A quantum dot of 20 unit cubes in four layers

Layer 1:
· · · ·
· A B ·
· · · ·
· · · ·

Layer 2:
· · C D
E F G H
I J K L
M N · ·

Layer 3:
· · · ·
O P Q ·
R · · S
· · · ·

Layer 4:
· · · ·
· · · ·
T · · ·
· · · ·

Layers are stacked along z, with x to the right and y up the page. Bound the lowest eigenvalue λ of the continuum −∇² in the union of A to T, with ψ = 0 on its surface. How is the kinetic energy shared between the directions?

Bounds, including the ranges in percent, are rounded outwards (lower ones down, upper ones up). Gaps and those ranges come from the printed bounds.

Enlarging the dot lowers λ, so the enclosing 4×4×4 box gives λ ≥ π²(1/16 + 1/16 + 1/16) ≥ 1.850. The ball of the same volume 20, with a radius just under 1.6839, lies lower too (Faber–Krahn), so λ ≥ π²/1.6839² ≥ 3.480. Along a wall-to-wall chord of length ℓ, the kinetic energy is at least π²/ℓ² per unit probability. Summed over the axis-parallel chords through a point, 1/ℓ² is 1/16 + 1/9 + 1/9 = 41/144 in F, G and I; 1/16 + 1/9 + 1/4 = 61/144 in E and L; 1/9 + 1/4 + 1/4 = 11/18 in O; 1/16 + 1/9 + 1 = 169/144 in H, J and K; 1/9 + 1/9 + 1 = 11/9 in P and Q; 1/9 + 1/4 + 1 = 49/36 in A, B, C, D, M, N and R; and no less in S and T. So λ ≥ 41π²/144 ≥ 2.810.

A plane section, which costs at least its own lowest level (certified separately), can replace two of the chords. Each cube then pays for its section and for the chord normal to it.

normal | sections and their lower bounds | a cheapest cube | λ ≥
x | EIMORT 4.47; BCGKQ 6.55; AFJNP 8.00; DHLS 9.35 | E: 4.47 + π²/16 | 5.08
y | ABEFGHOPQ 2.57; IJKLRST 9.07; CD, MN 12.33 | E: 2.57 + π²/9 | 3.66
z | CDEFGHIJKLMN 2.27; OPQR 9.35; AB 12.33; S, T 19.73 | F: 2.27 + π²/9 | 3.36

The inscribed 4×2×1 box EFGHIJKL gives λ ≤ 21π²/16 ≤ 12.96. A better trial state mixes the normalized ground states of four boxes, each extended by zero: u₁ on EFGHIJKL (4×2×1, level 12.96), u₂ on ABFGPQ (2×1×3, level 13.44), u₃ on CDGHKL (2×3×1, level 13.44) and u₄ on EFGOPQ (3×1×2, level 13.44). Where they overlap, (∫uᵢuⱼ, ∫∇uᵢ·∇uⱼ) is (0.364, 1.53) for u₁u₂; (0.486, 5.64) for u₁u₃; (0.321, 1.79) for u₁u₄; (0.163, −0.0447) for u₂u₃; (0.656, 7.92) for u₂u₄; (0.0801, 0.00615) for u₃u₄. These are rounded to the safe side, and ψ = 10u₁ + 9u₂ + 5u₃ + 3u₄ has ∫ψ² ≥ 400.877 and ∫|∇ψ|² ≤ 4212.2415, so λ ≤ 10.51.

Hersch's method gives each shared face its own number p, and adds p∫ψ² over that face to the energy on one side and −p∫ψ² on the other, which changes nothing in total. Each cube then separates into intervals with these Robin coefficients at their ends (∞ at walls), and λ is at least the lowest cube's level. The table gives each interval's two coefficients and its ground state, with rounded constants and coordinates measured within the cube, and adds up the exact levels, each rounded down.

cube | x ends: ground state | y | z | level ≥
A | (∞, −0.2): sin(1.43x) | (∞, ∞): sin(πy) | (∞, −2.1): sinh(2.03z) | 2.05 + 9.86 − 4.12 = 7.79
B | (0.2, ∞): sin(1.69(1−x)) | (∞, ∞): sin(πy) | (∞, −2.2): sinh(2.14z) | 2.85 + 9.86 − 4.58 = 8.13
C | (∞, 1.7): sin(2.22x) | (−2.6, ∞): sinh(2.57(1−y)) | (∞, ∞): sin(πz) | 4.94 − 6.61 + 9.86 = 8.19
D | (−1.7, ∞): sinh(1.55(1−x)) | (−0.9, ∞): sin(0.542(1−y)) | (∞, ∞): sin(πz) | −2.42 + 0.29 + 9.86 = 7.73
E | (∞, −0.7): sin(0.921x) | (0.5, ∞): sin(1.84(1−y)) | (∞, 0.7): sin(1.92z) | 0.84 + 3.37 + 3.68 = 7.89
F | (0.7, −0.2): cos(0.555x − 0.90) | (1.5, ∞): sin(2.17(1−y)) | (2.1, 1.5): cos(1.65z − 0.91) | 0.30 + 4.72 + 2.70 = 7.72
G | (0.2, 1.9): sin(1.18(1−x) + 0.56) | (1.7, 2.6): cos(1.75y − 0.77) | (2.2, 2.3): cos(1.79z − 0.89) | 1.39 + 3.06 + 3.22 = 7.67
H | (−1.9, ∞): sinh(1.80(1−x)) | (0.6, 0.9): cos(1.15y − 0.48) | (∞, ∞): sin(πz) | −3.24 + 1.31 + 9.86 = 7.93
I | (∞, 0): sin(πx/2) | (2.2, −0.5): sin(0.616y + 0.27) | (∞, 1.6): sin(2.20z) | 2.46 + 0.37 + 4.83 = 7.66
J | (0, 0.3): cos(0.522x) | (2.1, −1.5): sinh(1.47y + 0.87) | (∞, ∞): sin(πz) | 0.27 − 2.17 + 9.86 = 7.96
K | (−0.3, 0.9): sin(0.524(1−x) + 0.53) | (∞, −1.7): sinh(1.55y) | (∞, ∞): sin(πz) | 0.27 − 2.42 + 9.86 = 7.71
L | (−0.9, ∞): sin(0.542(1−x)) | (∞, −0.6): sin(1.05y) | (∞, 3.4): sin(2.51z) | 0.29 + 1.10 + 6.28 = 7.67
M | (∞, 0.1): sin(1.63x) | (∞, −2.2): sinh(2.14y) | (∞, ∞): sin(πz) | 2.66 − 4.58 + 9.86 = 7.94
N | (−0.1, ∞): sin(1.50(1−x)) | (∞, −2.1): sinh(2.03y) | (∞, ∞): sin(πz) | 2.26 − 4.12 + 9.86 = 8.00
O | (∞, 0.2): sin(1.69x) | (0.9, ∞): sin(1.99(1−y)) | (−0.7, ∞): sin(0.921(1−z)) | 2.85 + 3.97 + 0.84 = 7.66
P | (−0.2, −0.3): cosh(0.724x − 0.28) | (∞, ∞): sin(πy) | (−1.5, ∞): sinh(1.29(1−z)) | −0.53 + 9.86 − 1.66 = 7.67
Q | (0.3, ∞): sin(1.74(1−x)) | (∞, ∞): sin(πy) | (−2.3, ∞): sinh(2.25(1−z)) | 3.03 + 9.86 − 5.06 = 7.83
R | (∞, ∞): sin(πx) | (∞, −0.9): sin(0.542y) | (−1.6, 3.4): sinh(1.55(1−z) + 0.49) | 9.86 + 0.29 − 2.40 = 7.75
S | (∞, ∞): sin(πx) | (∞, ∞): sin(πy) | (−3.4, ∞): sinh(3.39(1−z)) | 9.86 + 9.86 − 11.51 = 8.21
T | (∞, ∞): sin(πx) | (∞, ∞): sin(πy) | (−3.4, ∞): sinh(3.39(1−z)) | 9.86 + 9.86 − 11.51 = 8.21

Hence λ ≥ 7.66, set by I and O, which beats the planes' 5.08. Subdividing tightens this. Each row below uses the optimal p on its grid for the lower bound, and Rayleigh–Ritz with piecewise triquadratic functions for the upper one. Graded parts grow as 1:3:5 from both ends.

parts per side | numbers p | functions | lower | upper | gap/upper | time
1 | 28 | 57 | 7.77 | 9.07 | 14% | 10 ms
2 equal | 352 | 819 | 7.99 | 8.89 | 10% | 50 ms
4 equal | 3328 | 8295 | 8.33 | 8.79 | 5.2% | 0.6 s
4 graded | 3328 | 8295 | 8.46 | 8.76 | 3.4% | 0.8 s
6 graded | 11808 | 30107 | 8.58 | 8.74 | 1.8% | 6.7 s

Let T be the ground state's kinetic energy along one axis. Multiplying that term by t is the same as dividing lengths along the axis by √t, and the new level is at most 8.74 + (t − 1)T.

axis | t | lower | upper | hence
x | 0.64 | 7.96 | 8.24 | T ≤ 2.17
x | 1.44 | 8.93 | 9.24 | T ≥ 0.431
y | 0.64 | 6.92 | 7.15 | T ≤ 5.06
y | 1.44 | 9.78 | 10.12 | T ≥ 2.36
z | 0.64 | 6.85 | 7.08 | T ≤ 5.25
z | 1.44 | 9.81 | 10.14 | T ≥ 2.43

With 8.58 ≤ λ ≤ 8.74, T is 4% to 26% of λ along x (the best trial state has 13.7%), 27% to 59% of λ along y (the best trial state has 42.6%) and 27% to 62% of λ along z (the best trial state has 43.7%).